Slicing a valley into transverse oscillators

(a) A particle in two dimensions has H = −∇² + V with V = 4x⁴ + (x² + 3)²(y − x²/4)² (ħ²/2m = 1). E₀ is its lowest energy. Bound E₀ from below by solving for y at fixed x, and from above by a trial state.
(b) As in (a), with V = 4x⁴ + (2x² + 3)²(y − x²/4)².
(c) As in (a), with V = 4x⁴ + (4x² + 3)²(y − x²/4)².

Bounds are rounded outwards (lower ones down, upper ones up). Gaps and percentages come from the rounded numbers as printed.

(a) At fixed x the y oscillator has energy at least x² + 3. So E₀ is at least the lowest level of a particle on the line, for which now V = 4x⁴ + x² + 3. Its ground state is even, so work on x > 0. For real W(x), integrating ‖ψ′ + Wψ‖² by parts gives H = A†A + U, with A = d/dx + W and U = V + W′ − W² (W(0) = 0 leaves no boundary term). As A†A ≥ 0, E₀ ≥ inf U, and a number lies under U if the difference can be written with no negative term.

With W = ax, U = 4x⁴ + (1 − a²)x² + a + 3, and inf U is largest near a = 1.80. For W = 2x,
  W′ = 2 and W² = 4x²
  U = 4x⁴ − 3x² + 5
  U − 71/16 = 4x⁴ − 3x² + 9/16 = 4(x² − 3/8)² ≥ 0
so E₀ ≥ 71/16 > 4.437.

With W = bx² + ax, U = (4 − b²)x⁴ − 2abx³ + (1 − a²)x² + 2bx + a + 3, and inf U is largest near a = 1.74 and b = 0.627. For W = x²/2 + 7x/4,
  W′ = x + 7/4 and W² = x⁴/4 + 7x³/4 + 49x²/16
  U = 15x⁴/4 − 7x³/4 − 33x²/16 + x + 19/4
  U − 75/16 = 15x⁴/4 − 7x³/4 − 33x²/16 + x + 1/16 = (x − 5/8)²(15x²/4 + 47x/16 + 37/256) + 17x/512 + 99/16384 ≥ 0
so E₀ ≥ 75/16 > 4.687.

Upper bound, in the plane. Under ψ², let x and y − κx²/4 be independent Gaussians with variances α and β, and means 0. The Gaussian has ⟨H⟩ = 1/(4α) + 1/(4β) + ακ²/(16β) + 12α² + β(3α² + 6α + 9) + (1 − κ)²(105α⁴/16 + 45α³/8 + 27α²/16), and α = 1/5, β = 3/20 and κ = 3/5 give E₀ ≤ 5/4 + 5/3 + 3/100 + 12/25 + 387/250 + 123/6250 = 46822/9375 < 4.995.

So 4.687 ≤ E₀ ≤ 4.995, a gap of 6.2% of the zero-point energy. Numerically (uncertified) E₀ ≈ 4.9476. On the same scale the lower bounds 4.437 and 4.687 miss it by 10% and 5.3%, and the upper by 0.96%. The problem on the line has its level near 4.9031, so slicing causes 17% of the best lower bound's miss.

(b) At fixed x the y oscillator has energy at least 2x² + 3. So E₀ is at least the lowest level of a particle on the line, for which now V = 4x⁴ + 2x² + 3.

With W = ax, U = 4x⁴ + (2 − a²)x² + a + 3, and inf U is largest near a = 2.00. For W = 2x,
  W′ = 2 and W² = 4x²
  U = 4x⁴ − 2x² + 5
  U − 19/4 = 4x⁴ − 2x² + 1/4 = 4(x² − 1/4)² ≥ 0
so E₀ ≥ 19/4 = 4.75.

With W = bx² + ax, U = (4 − b²)x⁴ − 2abx³ + (2 − a²)x² + 2bx + a + 3, and inf U is largest near a = 1.96 and b = 0.563. For W = 5x²/8 + 31x/16,
  W′ = 5x/4 + 31/16 and W² = 25x⁴/64 + 155x³/64 + 961x²/256
  U = 231x⁴/64 − 155x³/64 − 449x²/256 + 5x/4 + 79/16
  U − 79/16 = 231x⁴/64 − 155x³/64 − 449x²/256 + 5x/4 = x(x − 2/3)²(231x/64 + 145/64) + (1/8)x(x − 259/192)² + 511x/32768 ≥ 0
so E₀ ≥ 79/16 > 4.937.

Upper bound, in the plane. The Gaussian has ⟨H⟩ = 1/(4α) + 1/(4β) + ακ²/(16β) + 12α² + β(12α² + 12α + 9) + (1 − κ)²(105α⁴/4 + 45α³/4 + 27α²/16), and α = 3/16, β = 5/32 and κ = 3/4 give E₀ ≤ 4/3 + 8/5 + 27/640 + 27/64 + 3735/2048 + 43497/4194304 < 5.232.

So 4.937 ≤ E₀ ≤ 5.232, a gap of 5.7% of the zero-point energy. Numerically (uncertified) E₀ ≈ 5.1693. On the same scale the lower bounds 4.750 and 4.937 miss it by 8.1% and 4.5%, and the upper by 1.2%. The problem on the line has its level near 5.1085, so slicing causes 26% of the best lower bound's miss.

(c) At fixed x the y oscillator has energy at least 4x² + 3. So E₀ is at least the lowest level of a particle on the line, for which now V = 4x⁴ + 4x² + 3.

With W = ax, U = 4x⁴ + (4 − a²)x² + a + 3, and inf U is largest near a = 2.38. For W = 5x/2,
  W′ = 5/2 and W² = 25x²/4
  U = 4x⁴ − 9x²/4 + 11/2
  U − 31/6 = 4x⁴ − 9x²/4 + 1/3 = 4(x² − 9/32)² + 13/768 ≥ 0
so E₀ ≥ 31/6 > 5.16.

With W = bx² + ax, U = (4 − b²)x⁴ − 2abx³ + (4 − a²)x² + 2bx + a + 3, and inf U is largest near a = 2.36 and b = 0.464. For W = x²/3 + 7x/3,
  W′ = 2x/3 + 7/3 and W² = x⁴/9 + 14x³/9 + 49x²/9
  U = 35x⁴/9 − 14x³/9 − 13x²/9 + 2x/3 + 16/3
  U − 16/3 = 35x⁴/9 − 14x³/9 − 13x²/9 + 2x/3 = x(x − 1/2)²(35x/9 + 55/24) + (1/24)x(x − 3/2)² ≥ 0
so E₀ ≥ 16/3 > 5.33.

Upper bound, in the plane. The Gaussian has ⟨H⟩ = 1/(4α) + 1/(4β) + ακ²/(16β) + 12α² + β(48α² + 24α + 9) + (1 − κ)²(105α⁴ + 45α³/2 + 27α²/16), and α = 1/6, β = 1/8 and κ = 2/3 give E₀ ≤ 3/2 + 2 + 1/27 + 1/3 + 43/24 + 401/15552 = 88457/15552 < 5.69.

So 5.33 ≤ E₀ ≤ 5.69, a gap of 6.5% of the zero-point energy. Numerically (uncertified) E₀ ≈ 5.578. On the same scale the lower bounds 5.16 and 5.33 miss it by 7.5% and 4.4%, and the upper by 2.0%. The problem on the line has its level near 5.484, so slicing causes 38% of the best lower bound's miss.